The order of the low levels of He₂H₂⁴⁺ (centred triangle, R = 1.5 bohr)

Two electrons move in the continuum around fixed nuclei: He(2), H(1) and H(2) form an equilateral triangle, at a distance R from He(1) at its centre, where R = 1.5. In atomic units Ĥ = h₁ + h₂ + 1/r₁₂, with h = −∇²/2 − 2/r_He(1) − 2/r_He(2) − 1/r_H(1) − 1/r_H(2). Energies omit the nuclear repulsion, 2·2/1.5 + 4/1.5 + 1/2.598 + 2·2/2.598 ≈ 7.258. The point group is C2v, with He(1) at (0, 0, −0.25), He(2) at (0, 0, 1.25), H(1) at (0, 1.30, −1.00) and H(2) at (0, −1.30, −1.00). Levels are numbered 1¹A₁, 2¹A₁, … in each sector. How much of their order can be proved?

Bounds are rounded outwards (lower ones down, upper ones up). Gaps come from the printed numbers.

The states of h below −0.93 are counted by the eigenvalues above 1 of its Birman–Schwinger kernel. Expanding that in 2024 Sturmians, with a bound on the rest, shows that eigenvalue number 28 is at most 0.977, so there are only 27: 12×a₁ + 6×b₂ + 6×b₁ + 3×a₂. Gaussian orbitals |i⟩ approximate those, and 3×b₂ + 3×b₁ + 6×a₁ + a₂ more allow for correlation. Bounds on their residuals prove h ≥ Σ eᵢ|i⟩⟨i| − 0.93(1 − P), where P projects on all 40. These are the main ones used below, with their radius about the centre of charge, their mean inverse distance from each kind of centre (which shows where they sit) and their e:

orbital | √⟨r²⟩ | ⟨1/r_He(1)⟩ | ⟨1/r_He(2)⟩ | ⟨1/r_H(1)⟩ | e
1a₁ | 0.922 | 1.80 | 0.96 | 0.61 | −4.773
2a₁ | 1.37 | 1.01 | 1.78 | 0.49 | −3.823
1b₂ | 1.64 | 0.77 | 0.51 | 0.82 | −2.830
3a₁ | 1.91 | 0.88 | 0.48 | 0.79 | −2.507
1b₁ | 1.6 | 0.77 | 0.61 | 0.50 | −2.474
2b₂ | 2.1 | 0.56 | 0.64 | 0.56 | −1.996
4a₁ | 2.0 | 0.66 | 0.65 | 0.51 | −1.987

Without repulsion a configuration has its bare energy, the sum of its e. A state with an electron outside P is only known to lie above −4.773 − 0.93 = −5.703, a ceiling on every bound from these orbitals. Bazley's projection restores part of the repulsion: by Cauchy–Schwarz, 1/r₁₂ is at least the operator that is (Q r₁₂ Q)⁻¹ on a set Q of configurations and 0 elsewhere, so that replacement lowers every level. Here Q holds all 1600 products, and the true Ĥ in the same space gives upper bounds (44 s). Each gap is relative to the level's distance below the one-electron ion at −4.767.

level | leading configuration (uncertified) | its bare energy | lower | upper | gap
1¹A₁ | (1a₁)² 93% | −4.773 − 4.773 = −9.546 | −8.577 | −8.522 | 1.5%
1³A₁ | 1a₁ 2a₁ 99% | −4.773 − 3.823 = −8.596 | −7.979 | −7.962 | 0.53%
2¹A₁ | 1a₁ 2a₁ 89% | −4.773 − 3.823 = −8.596 | −7.621 | −7.550 | 2.6%
1³B₂ | 1a₁ 1b₂ 98% | −4.773 − 2.830 = −7.603 | −7.021 | −7.004 | 0.76%
1¹B₂ | 1a₁ 1b₂ 94% | −4.773 − 2.830 = −7.603 | −6.933 | −6.901 | 1.5%
3¹A₁ | (2a₁)² 70% | −3.823 − 3.823 = −7.646 | −6.748 | −6.684 | 3.3%
2³A₁ | 1a₁ 3a₁ 97% | −4.773 − 2.507 = −7.280 | −6.743 | −6.724 | 0.97%
1³B₁ | 1a₁ 1b₁ 97% | −4.773 − 2.474 = −7.247 | −6.653 | −6.637 | 0.86%
4¹A₁ | 1a₁ 3a₁ 73% | −4.773 − 2.507 = −7.280 | −6.606 | −6.548 | 3.3%
1¹B₁ | 1a₁ 1b₁ 94% | −4.773 − 2.474 = −7.247 | −6.565 | −6.534 | 1.8%
2³B₂ | 1a₁ 2b₂ 91% | −4.773 − 1.996 = −6.769 | −6.263 | −6.245 | 1.2%
2¹B₂ | 1a₁ 2b₂ 76% | −4.773 − 1.996 = −6.769 | −6.263 | −6.242 | 1.4%
3³A₁ | 1a₁ 4a₁ 93% | −4.773 − 1.987 = −6.760 | −6.240 | −6.223 | 1.2%
5¹A₁ | 1a₁ 4a₁ 81% | −4.773 − 1.987 = −6.760 | −6.195 | −6.162 | 2.4%
3³B₂ | 2a₁ 1b₂ 91% | −3.823 − 2.830 = −6.653 | −6.138 | −6.124 | 1.0%

The same calculation puts every other level at −6.081 or above, so exactly 8·1 + 7·3 = 29 states lie lower, counting each level's spin and spatial degeneracy. The proved order is 1¹A₁ < 1³A₁ < 2¹A₁ < 1³B₂ < 1¹B₂ < {3¹A₁, 2³A₁} < 1³B₁ < {4¹A₁, 1¹B₁} < {2³B₂, 2¹B₂} < 3³A₁ < 5¹A₁ < 3³B₂, with overlapping enclosures in braces. Repulsion puts 1¹B₂ below 3¹A₁, although 1a₁ 1b₂ starts 0.043 above (2a₁)².

Separate Temple–Lehmann bounds with correlated Gaussians narrow 1¹A₁ to [−8.5266640, −8.5266024], 1³A₁ to [−7.9630392, −7.9629931], 2¹A₁ to [−7.55695, −7.55654] and 1³B₂ to [−7.006541, −7.006350].

Where one configuration makes up at least half of both a triplet and a singlet of the same symmetry, the best of these enclosures test Hund's rule. The means are those of the pure configuration in each spin:

configuration | levels | ⟨r₁₂⟩ | ⟨1/r₁₂⟩ | singlet − triplet | lower level
1a₁ 2a₁ | 1³A₁, 2¹A₁ | 1.76, 1.21 | 0.640, 1.14 | [0.4060431, 0.4064992] | triplet
1a₁ 1b₂ | 1³B₂, 1¹B₂ | 1.88, 1.66 | 0.619, 0.772 | [0.073350, 0.105541] | triplet
1a₁ 3a₁ | 2³A₁, 4¹A₁ | 2.02, 1.94 | 0.572, 0.754 | [0.118, 0.195] | triplet
1a₁ 1b₁ | 1³B₁, 1¹B₁ | 1.84, 1.63 | 0.634, 0.788 | [0.072, 0.119] | triplet
1a₁ 2b₂ | 2³B₂, 2¹B₂ | 2.11, 2.07 | 0.548, 0.600 | [−0.018, 0.021] | undecided
1a₁ 4a₁ | 3³A₁, 5¹A₁ | 2.07, 2.03 | 0.566, 0.641 | [0.028, 0.078] | triplet